Ground state of 16 particles with the logarithmic repulsion −ln r on a ring torus

16 identical classical particles lie on the torus (ρ − 1.25)² + z² = 1 (ρ is the distance from the z axis). Each of the 120 pairs adds v = −ln r, with r the straight-line distance. Enclose the lowest energy E₀ over all configurations.

Bounds are rounded outwards (lower ones down, upper ones up). Gaps come from the printed bounds.

The tangent in r² at r = 3.29 gives v ≥ −0.69089 − 0.046194r² (rounded outwards). All points lie in a ball of squared radius 5.0625, so Σ_pairs r² ≤ 1296, and E₀ ≥ −142.8. A regular 16-gon at ρ = 2.25 has the distances 0.878, 1.722, 2.5, 3.182, 3.742, 4.157, 4.414, 4.5. Unrounded, they give v = 0.13022, −0.54353, −0.91632, −1.1575, −1.3195, −1.4249, −1.4847, −1.5041, so E₀ ≤ −119.49.

The best of 600 numerical descents (point group D8d), with its particles grouped by place on the meridian, and with distances and energies from the unrounded positions:
particles | ρ | z | azimuths φ (°) | nearest r | Σv within
8 | 2.124 | 0.486 | 0 45 90 135 180 225 270 315 | 1.277 | −29.412
8 | 2.124 | −0.486 | 23 67 113 157 203 247 293 337 | 1.277 | −29.412
Pairs between rows add −62.934. The total, verified and rounded up, gives E₀ ≤ −121.758.

Let K(x, x′) = Σ_m K_m(s, s′) cos m(φ − φ′), s being the place on the meridian. If each K_m is a positive semidefinite form in a few functions of s, then Σ_ij K, with i = j included, is a sum of squares. Subtracting it and sharing the one-body terms among the pairs gives E₀ ≥ 120 min [v − 2K(x, x′) + W(x) + W(x′)] with W = −K(x, x)/15. With functions adapted to the trial configuration above, a semidefinite program picks K at sampled positions, and the minimum is then bounded rigorously on small cells that cover all positions. Its dual, the relaxed optimum, is a pair distribution that no configuration need have. The table gives its (uncertified) particle count and mean z in zones cut midway between the rows above, omitting zones with under 0.01 and merging neighbours whose means nearly coincide. Gaps are relative to 16a|v′(a)| = 16.0, with a = 1.28 the median nearest distance.
functions for m = 0, 1, … | relaxed optimum | lower bound | gap | seconds
4 2 1 | 16 at −0.01 | −131.42 | 60% | 4.1
5 3 2 1 1 | 8.61 at 0.2, 7.39 at −0.23 | −123.69 | 12% | 4.5
8 5 3 3 2 2 1 | 8.03 at 0.45, 7.97 at −0.46 | −121.984 | 1.4% | 7.7
10 7 6 5 4 4 3 2 2 1 | 8 at 0.48, 8 at −0.48 | −121.772 | 0.088% | 7.8

A harmonic costs nothing on a thin ring where its own sum vanishes. On the trial's first row of 8, the unrounded angles give Σ_ij cos m(φ − φ′) = 0, 0, 0, 0, 0, 0, 0, 64, 0 for m = 1 to 9. Most of the best kernel's gap of 0.014 is lost in passing from sampled positions to whole cells.

In all, −121.772 ≤ E₀ ≤ −121.758, a gap of 0.088% against the tangent's 132%.